Bosons with pair hopping on the rhombic chain at filling 1/2

Each site of the infinite rhombic chain (each hub A is linked to the next through two B sites in parallel) holds any number of bosons, n = b†b. An A site (1/3 of all) has 4 neighbours, and a B site has 2 neighbours.
H = −Σ_⟨ij⟩ K_ij + Σ u_i, with K_ij = b_i†b_j + 0.1b_i†²b_j² + h.c. and u = n(n − 1).
Bound e, the lowest energy per site at mean density ⟨n⟩ = 1/2.

Bounds and percentage ranges are rounded outwards (lower ends down, upper ends up). Gaps and other percentages come from the printed numbers.

Anderson's bound writes H as a sum of overlapping cluster Hamiltonians h, each at least its lowest level. A chemical potential handles the density: replacing u by v = u + 2.2n shifts e by 1.1. Each h conserves N = Σ n, so small N can be diagonalized (levels at or near the minimum are rounded down, to certified floors). For the tail of large N, h is bounded by a sum of one-site floors, since K_ij ≤ κ_i + κ_j with κ = 0.9n + 0.1n².
A bond, from A to B, has h = −K₁₂ + ¼v₁ + ½v₂. On |0, 2⟩, |1, 1⟩, |2, 0⟩ it is [3.2, −√2, −0.2; −√2, 1.65, −√2; −0.2, −√2, 1.6]. For N = 0…4 the lowest levels are 0, −0.2122, −0.196, 0.058, 0.551. For whole n the floor is 0.15n² − 0.6n ≥ 0.6n − 2.4 on A and 0.4n² − 0.3n ≥ 0.6n − 0.5 on B, so h ≥ 0.6N − 2.9, which is at least 0.1 from N = 5 on. So e ≥ −1.1 + 4/3 × (−0.2122) ≥ −1.383.

For the star of bonds around an A site, let h be u + 2.21n at the centre, plus the mean of 2u + 4.42n − 4K over its 4 neighbours. For N = 0…7 the lowest levels are 0, −0.417, −0.6072, −0.606, −0.426, −0.071, 0.457, 1.159. For whole n the floor is 0.6n² − 2.39n ≥ 0.9n − 4.47 on the centre and 0.4n² − 0.295n ≥ 0.9n − 0.795 on each of 4 tips, so h ≥ 0.9N − 7.65, which is at least −0.45 from N = 8 on. The stars add up to H with u replaced by u + 2.21n, so e ≥ −1.105 + 1/3 × (−0.6072) ≥ −1.308.

Trial states bound e from above. The best Gutzwiller product of one-site states that was found has probabilities P(0), P(1), … ≈ 0.459, 0.409, 0.115, 0.016, 0.001, <0.001, … with |⟨b⟩| = 0.82 on A, and 0.648, 0.304, 0.045, 0.003, <0.001, … with |⟨b⟩| = 0.63 on B. From its unrounded amplitudes, on-site energy 0.1889 and hopping −1.4368 give e ≤ −1.247. Products of clusters of 2 and 1 sites, holding 1/4 of the bonds, give −1.249. Matrix-product states of bond dimension 2, 4, 8 and 12 give −1.266, −1.270, −1.271 and −1.271.

In the table, a cluster's bonds first have equal weights within a class, each with its share of its ends. Then each u, n and bond gets its own weight. The chemical potential is optimized for every entry. Sectors up to the listed N (lower for a row's smaller clusters) are certified one by one, on symmetric states, which hold the lowest level by Perron–Frobenius. A double star is a bond and every bond that touches it. 'With all neighbours' adds every adjacent site, and all bonds among them. A ball of radius 2 has the sites within two steps of one, and their bonds. An asterisk means that the tail's floor is reached, so a higher N could do better. Gaps from the reweighted bounds to −1.271 are relative to T = 1.43, the size of the hopping energy in the matrix-product state.
clusters | sites | N ≤ | states in the largest sector | e ≥ (equal) | e ≥ (reweighted) | gap | seconds
bonds | 2 | 24 | 25 | −1.381 | −1.381 | 7.7% | 0.05
4-rings | 4 | 10 | 91 | −1.314 | −1.314 | 3.0% | 0.05
stars | 5, 3 | 13 | 194 | −1.319 | −1.308 | 2.6% | 0.2
double stars | 6 | 15 | 3771 | −1.302 | −1.300* | 2.0% | 0.7
bonds with all neighbours | 6 | 15 | 5016 | −1.301 | −1.300 | 2.0% | 0.8
4-rings with all neighbours | 8 | 19 | 62701 | −1.290 | −1.289 | 1.3% | 14
balls of radius 2 | 7, 8 | 19 | 62701 | −1.291 | −1.289 | 1.3% | 16

Once averaged over the lattice's symmetries, a state has the same ⟨n⟩, ⟨u⟩ and ⟨K⟩ throughout each class, and reweighting exploits that. The optimum of the equally weighted 4-rings with all neighbours has these uncertified averages:
part | averages | its best share of the class's u or K
α: 2 A sites of degree 4 | ⟨n⟩ = 0.70, ⟨u⟩ = 0.26 | 1.00
β: 2 B sites of degree 2 | ⟨n⟩ = 0.40, ⟨u⟩ = 0.08 | 0.73
γ: 4 B sites of degree 1 | ⟨n⟩ = 0.40, ⟨u⟩ = 0.08 | 0.27
4 bonds α–β | ⟨K⟩ = 1.06 | 0.69
4 bonds α–γ | ⟨K⟩ = 1.08 | 0.31
After reweighting, ⟨u⟩ = 0.27 on A sites, ⟨u⟩ = 0.08 on B sites and ⟨K⟩ = 1.07 on bonds. Leaving the weights of n, of u or of the bonds unoptimized gives −1.290, −1.290 or −1.290. With all weights free, also making equivalent sites agree on every P(n) up to n = 4 adds nothing visible. At the reweighted optimum (−1.289) the 8-site cluster has N = 3 and 4 with weights 0.20 and 0.80. Thus −1.289 ≤ e ≤ −1.271, and the Gutzwiller bound is too high by 1.6% to 3.0% of T.

With the hopping scaled by s, using reweighted bonds with all neighbours:
s | e ≥ | Gutzwiller e ≤ | its largest |⟨b⟩|
1/4 | −0.267 | −0.231 | 0.70
1/2 | −0.596 | −0.547 | 0.78
3/4 | −0.944 | −0.892 | 0.81
5/4 | −1.659 | −1.609 | 0.83
As e is concave in s, the true hopping energy at s = 1 is at least (−1.659 + 1.271)/0.25 = −1.552 and at most (−1.271 + 0.596)/0.5 = −1.35.